A four-state model of the N5–C6 π bond order in 1,3,5-triazine, bounded by hand

1,3,5-Triazine, C₃H₃N₃, is the planar ring N–CH–N–CH–N–CH, numbered 1 to 6 in that order. The ring atoms lie on a circle in the yz plane, with z pointing from its centre to N1 and numbers increasing from +z towards +y, and outside bonds are radial. Its bonds, and their symmetric copies, are N1–C2 = 1.33 and C–H = 1.09 Å. Take the Coulomb Hamiltonian Ĥ of 6 π electrons (36 more are frozen) in 6 orbitals: π₁² π₂² π₃² of Hartree–Fock (RHF) in cc-pVDZ, and the 3 virtual π combinations closest to the STO-3G space. A is the N5–C6 π bond order, ½(u†v + v†u) summed over spin, for their atomic p_x orbitals u and v, averaged over its C₂v images. Atomic orbitals are the valence STO-3G functions, projected on the active orbitals and Löwdin-orthogonalized.

Keep only the RHF determinant Φ and the normalized parts π₂ π₃ → π₄ π₅ of ĤΦ, π₁ → π₅ of AΦ and π₃² → π₅² of ĤΦ. In that order, rounding defines a finite model. With rows separated by semicolons, the energy above Φ's, in 0.01 Eh, is
H = [0, 10, 0, 9; 10, 80, −3, 0; 0, −3, 55, 9; 9, 0, 9, 72],
and A = 0.6574 + 0.01B, with
B = [0, 0, 17, 0; 0, −32, 0, 0; 17, 0, −9, 0; 0, 0, 0, 32].
Enclose ⟨B⟩ in the lowest eigenvector ψ of H, whose eigenvalue is E₀. Bounds are rounded outwards.

The bounds on s² and 2sΔ, and the second proof's energy U, are rounded up before they are used. Widths and the percentage come from the printed numbers.

Without its first row and column, H has Gershgorin discs that start at 80 − 3 = 77, 55 − 3 − 9 = 43 and 72 − 9 = 63. By interlacing, its second eigenvalue is at least β = 43. The discs of B give −32 ≤ B ≤ 32. A trial vector with mean energy U and variance σ² is within an angle of ψ whose sine s obeys s² ≤ σ²/(σ² + (β − U)²). If B has mean b and variance Δ² in it, splitting ψ along and across it gives b − 2sΔ − s²(b + 32) ≤ ⟨B⟩ ≤ b + 2sΔ + s²(32 − b).

Φ itself has U = b = 0, σ² = 10² + 9² = 181 and Δ² = 17² = 289. So s² ≤ 181/(181 + 43²) ≈ 0.0892, 2sΔ ≤ 10.2, and ⟨B⟩ lies in [−14, 14].

First-order perturbation theory gives (1, −10/80, 0/55, −9/72), and 20 times that rounds to v = (20, −2, 0, −2). Then v·v = 408, Hv = (−38, 40, −12, 36) and Bv = (0, 64, 340, −64), so U = −912/408 ≈ −2.23529, σ² = 4484/408 − U² ≈ 5.9937, b = 0/408 ≈ 0.000 and Δ² = 123792/408 − b² ≈ 303.4. So s² ≤ 5.9937/(5.9937 + 45.235²) ≈ 0.00293, 2sΔ ≤ 1.89, and ⟨B⟩ lies in [−2.0, 2.0].

Correcting each entry but the first by its residual over H_ii − U gives (20, −2 − 35.5/82.2, 12/57.2, −2 − 31.5/74.2), and 5 times that rounds to v = (100, −12, 1, −12). Then v·v = 10289, Hv = (−228, 37, −17, 45) and Bv = (17, 384, 1691, −384), so U = −23801/10289 ≈ −2.3132472, σ² = 55667/10289 − U² ≈ 0.059229, b = 3391/10289 ≈ 0.330 and Δ² = 3154682/10289 − b² ≈ 306.5. So s² ≤ 0.059229/(0.059229 + 45.313²) ≈ 2.89×10⁻⁵, 2sΔ ≤ 0.189, and ⟨B⟩ lies in [0.13, 0.52].

A second proof needs no gap. If H + λB − L is positive, its mean in ψ gives λ⟨B⟩ ≥ L − E₀ ≥ L − U, with U = −2.3132 from the last v. Each L is just under the lowest eigenvalue of H + λB, found numerically, at the best of 12 round λ of each sign. For λ = 0.01 and L = −2.3105 that matrix is [2.3105, 10, 0.17, 9; 10, 81.9905, −3, 0; 0.17, −3, 57.2205, 9; 9, 0, 9, 74.6305]. Eliminating from the last row up, exactly but shown rounded, leaves [1.22515, 10, −0.91535; 10, 81.9905, −3; −0.91535, −3, 56.13515], then [1.21023, 9.95108; 9.95108, 81.83017], and finally 1.21023 − 9.95108²/81.83017 ≈ 0.0001. All pivots are positive, so ⟨B⟩ ≥ (−2.3105 + 2.3132)/0.01 = 0.27.

For λ = −0.01 and L = −2.3192 that matrix is [2.3192, 10, −0.17, 9; 10, 82.6392, −3, 0; −0.17, −3, 57.4092, 9; 9, 0, 9, 73.9992]. Eliminating from the last row up, exactly but shown rounded, leaves [1.22459, 10, −1.26461; 10, 82.6392, −3; −1.26461, −3, 56.31459], then [1.1962, 9.93263; 9.93263, 82.47938], and finally 1.1962 − 9.93263²/82.47938 ≈ 5×10⁻⁵. All pivots are positive, so ⟨B⟩ ≤ (−2.3192 + 2.3132)/(−0.01) = 0.6.

The second proof's interval is 1.2 times narrower than the first proof's best. Together they put ⟨B⟩ in [0.27, 0.52], and this model's ⟨A⟩ in [0.6601, 0.6626]. Diagonalization (uncertified) gives E₀ = −2.3142, a second eigenvalue of 51.0 against β = 43, and ⟨B⟩ = 0.438, of whose size the width is 57%. With all ¹A₁ states of these orbitals, ⟨A⟩ would be 0.622; the bounds cover neither the truncation nor the rounding.